Two-sided bounds for a Dirac particle in a logarithmically softened charge

In the continuum in three dimensions (ħ = c = 1, unit mass), the radial Dirac equations are G′ + κG/r = (1 + E − V)F and F′ − κF/r = (1 − E + V)G, with V = −0.5 ln(1 + 1/r). Bound the lowest level above −1 for κ = −1 (1s1/2) and κ = −2 (2p3/2). Errors are relative to the binding energy 1 − E.

Bounds are rounded outwards (lower ones down, upper ones up). Errors come from the printed numbers.

Eliminating F shows that Q = ∫[(G′ + κG/r)²/(1 + E − V) + (1 − E + V)G²] dr vanishes on an eigenfunction. Its denominator is positive for E > −1, as V ≤ 0. Completing the square with any guess y(r) for −F/G gives Q ≥ ∫(1 + y²)(L − E)G² dr, where L = V + (1 − y² + y′ − 2κy/r)/(1 + y²). So E ≥ inf L. Since Q falls as E rises, any G with Q < 0 at a trial energy under 1 puts a level below it (Talman's minimax). Averages are taken in G². From a simple start, and with coefficients from convex optimization, each step adds the term that does best and can be rounded and proved in interval arithmetic, with near ties going to the shorter formula. A few of the others, picked by rank, are compared with it, using unrounded and uncertified optima. The tables give L at a few radii, the lower bound's error, and the time to round and prove it. Errors are measured from the middle of a validated node count's interval.

Take κ = −1 (1s1/2). As V ≥ −0.5/r, E ≥ √(1 − 0.5²) ≥ 0.8660 (65%).
1. With y = 0.19, L = V + (0.9639 + 0.38/r)/1.0361 ≥ 0.9086, tightest at r ≈ 2.8.
2. Adding 1/(1 + r) removes 94% of the error. That gain would be 90% as large with r/(0.5 + r) and 57% with r/√(1 + r²). With y = 0.20626 − 0.138/(1 + r), y′ + 2y/r = 0.41252/r − 0.138(2 + r)/(r(1 + r)²) and L ≥ 0.91838, tightest at r ≈ 1.9 and ∞.
3. Adding 1/(0.2 + r) removes 93% of the error. That gain would be 92% as large with r/(0.04 + r²) and 41% with r e^(−0.5r). With y = 0.2053 − 0.1202/(1 + r) − 0.01595/(0.2 + r), y′ + 2y/r = 0.4106/r − 0.1202(2 + r)/(r(1 + r)²) − 0.07975(2 + 5r)/(r(1 + 5r)²) and L ≥ 0.918919, tightest at r ≈ 5.3.
4. Adding r/(1 + r²) removes 75% of the error. That gain would be 74% as large with e^(−2r) and 7.9% with r/√(25 + r²). With y = 0.205437 − 0.126/(1 + r) − 0.014505/(0.2 + r) + 0.00258r/(1 + r²), y′ + 2y/r = 0.410874/r − 0.126(2 + r)/(r(1 + r)²) − 0.072525(2 + 5r)/(r(1 + 5r)²) + 0.00258(3 + r²)/(1 + r²)² and L ≥ 0.9189478, tightest at r ≈ 0.42, 1.9 and 8.2.
A node count gives 0.91895719 < E < 0.91895720.
step | L(0.7) | L(1.9) | L(3.7) | L(6.5) | L(10) | error | time
1 | 1.0106 | 0.9119 | 0.9098 | 0.9152 | 0.9193 | 13% | 20 ms
2 | 0.92443 | 0.91838 | 0.91848 | 0.91848 | 0.91845 | 0.71% | 0.1 s
3 | 0.919276 | 0.918946 | 0.918929 | 0.918922 | 0.918944 | 0.047% | 0.3 s
4 | 0.9190406 | 0.9189479 | 0.9189570 | 0.9189497 | 0.9189495 | 0.012% | 0.4 s
G = r e^(−0.35r) has ⟨V⟩ ≈ −0.1403751 and ⟨0.35²/(1.91921 − V)⟩ ≈ 0.0595809, whose sum is below −0.08079, so E ≤ 0.91921 (0.31%). G = r e^(−0.369√(r² + 0.64)) has ⟨V⟩ ≈ −0.14183150 and ⟨(0.369r/√(0.64 + r²))²/(1.918991 − V)⟩ ≈ 0.06082172, whose sum is below −0.081009, so E ≤ 0.918991 (0.042%). The Schrödinger equation gives about 0.92025, rest mass included, which these bounds exclude even without the node count.

Take κ = −2 (2p3/2). As V ≥ −0.5/r, E ≥ √(1 − (0.5/2)²) ≥ 0.9682 (15%).
1. With y = 0.114, L = V + (0.987004 + 0.456/r)/1.012996 ≥ 0.97167, tightest at r ≈ 9.0.
2. Adding 1/(1 + r) removes 98% of the error. That gain would be 96% as large with r/(1 + r²). With y = 0.1182 − 0.074/(1 + r), y′ + 4y/r = 0.4728/r − 0.074(4 + 3r)/(r(1 + r)²) and L ≥ 0.972441, tightest at r ≈ 7.7 and ∞.
3. Adding 1/(0.5 + r) removes 95% of the error. That gain would be 99% as large with r/(0.25 + r²). With y = 0.11815 − 0.0516/(1 + r) − 0.021696/(0.5 + r), y′ + 4y/r = 0.4726/r − 0.0516(4 + 3r)/(r(1 + r)²) − 0.086784(2 + 3r)/(r(1 + 2r)²) and L ≥ 0.97245892, tightest at r ≈ 3.6 and 12.
A node count gives 0.972459831 < E < 0.972459833.
step | L(3) | L(6.2) | L(10) | L(16) | L(30) | error | time
1 | 0.98055 | 0.97218 | 0.97170 | 0.97216 | 0.97295 | 2.9% | 20 ms
2 | 0.972679 | 0.972445 | 0.972443 | 0.972447 | 0.972448 | 0.068% | 0.1 s
3 | 0.97245995 | 0.97245954 | 0.97245897 | 0.97245920 | 0.97246073 | 0.0033% | 0.2 s
G = r² e^(−0.22r) has ⟨V⟩ ≈ −0.05143950 and ⟨0.22²/(1.972479 − V)⟩ ≈ 0.02391802, whose sum is below −0.027521, so E ≤ 0.972479 (0.070%). G = r^2.07 e^(−0.232r) has ⟨V⟩ ≈ −0.0523803718 and ⟨(0.07/r − 0.232)²/(1.97246 − V)⟩ ≈ 0.0248403106, whose sum is below −0.02754, so E ≤ 0.97246 (0.00061%).

Without the node counts, the best bounds above put E(−2) − E(−1) between 0.053467 and 0.053513.